Free energy of the hard-core lattice gas on the medial bow-tie lattice

The infinite medial bow-tie lattice has sites A to E in each cell (x,y). The bonds are A–B, A–C, A–D(0,−1), A–E(0,−1), B–C, B–C(−1,0), B–D, C–E, D–E, D–E(−1,0) and their translates, where a bare letter means cell 0. Each site holds n = 0 or 1 particles. The Boltzmann weight has a factor (1 − nᵢnⱼ) for each bond and (2/3)^nᵢ for each site. Z sums these weights on a box of N sites with free boundaries. Bound p = lim (ln Z)/N, which is −βf per site.

Bounds are rounded outwards (lower ones down, upper ones up). Gaps and percentages come from the printed numbers.

Give the states 0, 1 independent probabilities (1, 0) on A, B and E; (3/5, 2/5) on C and D, which breaks no exclusion. By Gibbs–Bogoliubov, p is at least any state's entropy plus its mean log weight, here 0.2692 + (4/25) ln(2/3), so p ≥ 0.2043.

Order the sites by y, then x, then letter, and write the weight as a product of one factor W per site, which depends on that site and on a few earlier ones, its shield. Summing over the last site turns its W into a number R(shield), and so on backwards, so each site multiplies Z by between min R and max R. Moving a positive factor from some sites in one W to their translates in another leaves p unchanged, and can make R more even. Each site is numbered 0, and its shield 1, 2, … is the first k of its list.
A: E(0,−1), D(0,−1), C(−1,0), E(−1,0), D(1,−1), E(1,−1), D(2,−1), E(2,−1), D(−1,0), D(3,−1)
B: A, C(−1,0), E(−1,0), D(1,−1), E(1,−1), D(−1,0), D(2,−1), E(2,−1), D(3,−1), E(3,−1)
C: B, A, D(1,−1), E(1,−1), E(−1,0), D(2,−1), E(2,−1), D(−1,0), D(3,−1), E(3,−1)
D: B, E(−1,0), C, D(−1,0), D(1,−1), E(1,−1), D(2,−1), E(2,−1), D(−2,0), E(−2,0)
E: D, C, D(1,−1), E(1,−1), D(−1,0), E(−1,0), D(2,−1), E(2,−1), D(−2,0), E(−2,0)
States that break an exclusion within the shield cannot occur, and are left out.

With nothing moved, only the sites that interact with site 0 matter.
A: With the exclusion already obeyed on 1–2, W = (1 − n₀n₁)(1 − n₀n₂) · (2/3)^n₀, so R(00) = 1 + 2/3 = 5/3, R(01) = R(10) = 1.
B: W = (1 − n₀n₁)(1 − n₀n₂) · (2/3)^n₀, so R(00) = 1 + 2/3 = 5/3, R(01) = R(10) = R(11) = 1.
C: With the exclusion already obeyed on 1–2, W = (1 − n₀n₁)(1 − n₀n₂) · (2/3)^n₀, so R(00) = 1 + 2/3 = 5/3, R(01) = R(10) = 1.
D: W = (1 − n₀n₁)(1 − n₀n₂) · (2/3)^n₀, so R(00) = 1 + 2/3 = 5/3, R(01) = R(10) = R(11) = 1.
E: W = (1 − n₀n₁)(1 − n₀n₂) · (2/3)^n₀, so R(00) = 1 + 2/3 = 5/3, R(01) = R(10) = R(11) = 1.
Hence 1 × 1 × 1 × 1 × 1 ≤ e^(5p) ≤ 5/3 × 5/3 × 5/3 × 5/3 × 5/3, and 0.000 ≤ p ≤ 0.511.

At k = 2, move factors from 2 of A to 0 of D; 1 of A to 0 of E; 2 of C to 0 of A; 1 of C to 0 of B; 1 of D to 0 of B; 2 of D to 0 of E; 2 of E to 0 of C and 1 of E to 0 of D.
A: With the exclusion already obeyed on 1–2, W = (1 − n₀n₁)(1 − n₀n₂) · (2/3)^n₀ · (10/7)^(n₁ + n₂) · (7/11)^n₀, so R(00) = 1 + 14/33 = 47/33, R(01) = R(10) = 10/7.
B: W = (1 − n₀n₁)(1 − n₀n₂) · (2/3)^n₀ · (7/11)^n₀ · (11/13)^n₀, so R(00) = 1 + 14/39 = 53/39, R(01) = R(10) = R(11) = 1.
C: With the exclusion already obeyed on 1–2, W = (1 − n₀n₁)(1 − n₀n₂) · (2/3)^n₀ · (11/7)^(n₁ + n₂) · (11/13)^n₀, so R(00) = 1 + 22/39 = 61/39, R(01) = R(10) = 11/7.
D: W = (1 − n₀n₁)(1 − n₀n₂) · (2/3)^n₀ · (7/10)^n₀ · (13/11)^(−n₀ + n₁ + n₂), so R(00) = 1 + 77/195 = 272/195, R(01) = R(10) = 13/11, R(11) = 169/121.
E: W = (1 − n₀n₁)(1 − n₀n₂) · (2/3)^n₀ · (7/10)^n₀ · (11/13)^(n₀ − n₁ − n₂), so R(00) = 1 + 77/195 = 272/195, R(01) = R(10) = 13/11, R(11) = 169/121.
Hence 47/33 × 1 × 61/39 × 13/11 × 13/11 ≤ e^(5p) ≤ 10/7 × 53/39 × 11/7 × 169/121 × 169/121, and 0.227 ≤ p ≤ 0.357.

At k = 3, move factors from 2 of A to 0 of D; 1 of A to 0 of E; 1 of B to 0 of A; 2 of B to 0 of C; 2 of C to 0 of A; 1 of C to 0 of B; 1 of D to 0 of B; 2 of D to 0 of E and 1,2 of D to 0,3 of B.
A: With the exclusion already obeyed on 1–2, W = (1 − n₀n₁)(1 − n₀n₂) · (2/3)^n₀ · (11/8)^(n₁ + n₂) · (5/6)^n₀ · (7/11)^n₀, so R(000) = R(001) = 1 + 35/99 = 134/99, and otherwise R = 11/8.
B: With the exclusion already obeyed on 2–3, W = (1 − n₀n₁)(1 − n₀n₂) · (2/3)^(2n₀ − n₀n₃) · (6/5)^(n₁ + n₂) · (7/11)^n₀, so R(000) = 1 + 28/99 = 127/99, R(001) = 1 + 14/33 = 47/33, R(010) = R(100) = R(101) = 6/5, R(110) = 36/25.
C: With the exclusion already obeyed on 1–2, W = (1 − n₀n₁)(1 − n₀n₂) · (2/3)^n₀ · (5/6)^n₀ · (11/7)^(n₁ + n₂), so R(000) = R(001) = 1 + 5/9 = 14/9, and otherwise R = 11/7.
D: With the exclusion already obeyed on 1–3, W = (1 − n₀n₁)(1 − n₀n₂) · (2/3)^(n₀ − n₁ + n₁n₂ − n₂) · (8/11)^n₀, so R(000) = R(001) = 1 + 16/33 = 49/33, and otherwise R = 3/2.
E: W = (1 − n₀n₁)(1 − n₀n₂) · (2/3)^(2n₀) · (8/11)^n₀, so R(000) = R(001) = 1 + 32/99 = 131/99, and otherwise R = 1.
Hence 134/99 × 6/5 × 14/9 × 49/33 × 1 ≤ e^(5p) ≤ 11/8 × 36/25 × 11/7 × 3/2 × 131/99, and 0.264 ≤ p ≤ 0.365.

Next, arbitrary moved factors are optimized for each side separately, the lower one by a local search. The upper bound is then the Markov entropy decomposition, which replaces the entropy per site by that of a site given its shield. Gaps are relative to Δ ≈ 0.315, the midpoint of the best bounds.
k | shield states | p ≥ | p ≤ | gap/Δ | time
2 | 18 | 0.307 | 0.343 | 11% | 0.2 s
3 | 32 | 0.3081 | 0.3177 | 3.0% | 0.3 s
4 | 51 | 0.3126 | 0.3172 | 1.5% | 0.3 s
5 | 93 | 0.31494 | 0.31591 | 0.31% | 0.3 s
6 | 141 | 0.31515 | 0.31549 | 0.11% | 0.3 s
7 | 232 | 0.31526 | 0.31545 | 0.060% | 0.4 s
8 | 367 | 0.315303 | 0.315347 | 0.014% | 0.7 s
9 | 656 | 0.315313 | 0.315343 | 0.0095% | 2 s
10 | 969 | 0.315322 | 0.315340 | 0.0057% | 3 s

The Bethe approximation, 0.3192, lies 1.2% of Δ above the best upper bound. At k = 8, the upper bound is 0.511 with nothing moved, 0.3427 with one-site factors, 0.315465 with pairs and 0.315347 with triples, as with all factors.

The local distribution that attains the k = 10 upper bound has, uncertified, ⟨nᵢ⟩ = 0.183, against 0.160 in the product state. With the weight (2/3)^(nᵢ) changed to w^(nᵢ), the bounds on p are these.
w | product state ≥ | k = 8 ≥ | k = 8 ≤
1/3 | 0.115 | 0.2039058 | 0.2039095
1/2 | 0.162 | 0.265252 | 0.265269
3/5 | 0.188 | 0.296346 | 0.296378
2/3 | 0.204 | 0.315303 | 0.315347
3/4 | 0.223 | 0.337345 | 0.337408
4/5 | 0.234 | 0.349800 | 0.349876
7/8 | 0.251 | 0.367532 | 0.367632